The saturation field of the spin-1 Heisenberg J₁–J₂ chain with single-ion anisotropy and biquadratic exchange

Each site n ∈ ℤ has a spin Sₙ of length 1 (ħ = 1), and

H = H₀ − h Sᶻ_total, with H₀ = Σₙ [Sₙ·Sₙ₊₁ − Sₙ·Sₙ₊₂ − (Sᶻₙ)² − (Sₙ·Sₙ₊₁)²].

Bracket h_sat, the least h at which the polarized state is a ground state.

Bounds and percentage ranges are rounded outwards (lower ends down, upper ends up). Excesses come from the printed numbers.

The polarized state has ⟨H₀⟩ = 1 − 3 × 1 = −2 per site. A magnon (one spin lowered by a step) of momentum k costs h + T(k), with T(k) = 1 + 2 cos k − 2 cos 2k.

With u = cos k, h + T = h − 4u² + 2u + 3. This is h + 1 at k = 0 and h − 3 at k = π. Over all k, the largest root in h occurs at k = π. Below it a magnon lowers the energy, so h_sat ≥ h₁ = 3, where h + T = −4(u + 1)(u − 1.5).

N magnons that change H₀ by E prove h_sat ≥ −E/N. A site named twice is lowered twice. On Bloch sums of the magnon pairs S₁S₁, S₁S₂, S₁S₃ and S₁S₄ with momentum 0, H₀ changes by [[−4, 4, −2, 0], [4, 0, 2, −2], [−2, 2, 1, 2], [0, −2, 2, 2]], with lowest level at most −7.6832, so h_sat ≥ 3.8416, above h₁. Each row below limits the span from the first magnon to the last, in sites, which cramps the larger N.

N | greatest span | states | momentum | mean span | h_sat ≥ | above h₁?
2 | 48 | 49 | 0 | 0.9 | 3.9405 | yes
3 | 24 | 324 | π | 4.2 | 3.7959 | yes
4 | 12 | 430 | 0 | 5.3 | 3.9578 | yes
5 | 8 | 378 | π | 5.6 | 3.7880 | yes
6 | 6 | 216 | 0 | 4.9 | 3.4967 | yes

The four magnons favour S₁S₁S₃S₃ (5.8%), S₁S₁S₄S₄ (4.8%) and S₁S₁S₅S₅ (4.5%), with the rest spread over other configurations. A matrix-product state of bond dimension 16 has ⟨H₀⟩ ≤ −4.07589 and ⟨Sᶻ⟩ ≥ 0.49023 per site, which gives h_sat ≥ (−2 + 4.07589)/(1 − 0.49023) ≥ 4.0722.

From above, H is the sum of the translates of

K = (1/2) (S₁·S₂ + S₂·S₃) − S₁·S₃ − (1/3) [(Sᶻ₁)² + (Sᶻ₂)² + (Sᶻ₃)²] − (1/2) [(S₁·S₂)² + (S₂·S₃)²] − h[(1/3) (Sᶻ₁ + Sᶻ₂ + Sᶻ₃)],

whose polarized state lies below all its states with 1, 2, 3 and 4 magnons beyond h ≈ 3.500, 6.1012, 3.719 and 3.051 respectively (no larger number needs more than the highest of these), so h_sat ≤ 6.102. Longer runs of sites, and added terms that cancel between translates, give these upper bounds:

cluster | equal shares | best terms added | excess over 4.0722 | time
S₁S₂S₃ | 6.102 | 4.761 | 17% | 0.07 s
S₁…S₄ | 5.117 | 4.450 | 9.3% | 0.09 s
S₁…S₅ | 4.873 | 4.266 | 4.8% | 0.3 s

So 4.0722 ≤ h_sat ≤ 4.266, which exceeds h₁ by 35.7 to 42.2%. The lower bound comes from the matrix-product state, and the upper from the row S₁…S₅, by separate certificates that are not printed.

With coupling g on (Sₙ·Sₙ₊₁)², and 2, 3 and 4 magnons kept within spans of only 32, 16 and 10 sites, which can understate or hide their binding:

g | h₁ | reached at | from 2 to 4 magnons | best upper bound on S₁…S₅
−0.25 | 3 | k = π | 3.0024 (N = 2) | 3.0693
−0.5 | 3 | k = π | 3.1801 (N = 3) | 3.4193
−1.5 | 3 | k = π | 4.9722 (N = 2) | 5.2573
−2 | 3 | k = π | 6.1018 (N = 2) | 6.3391
−3 | 3 | k = π | 8.4745 (N = 2) | 8.6432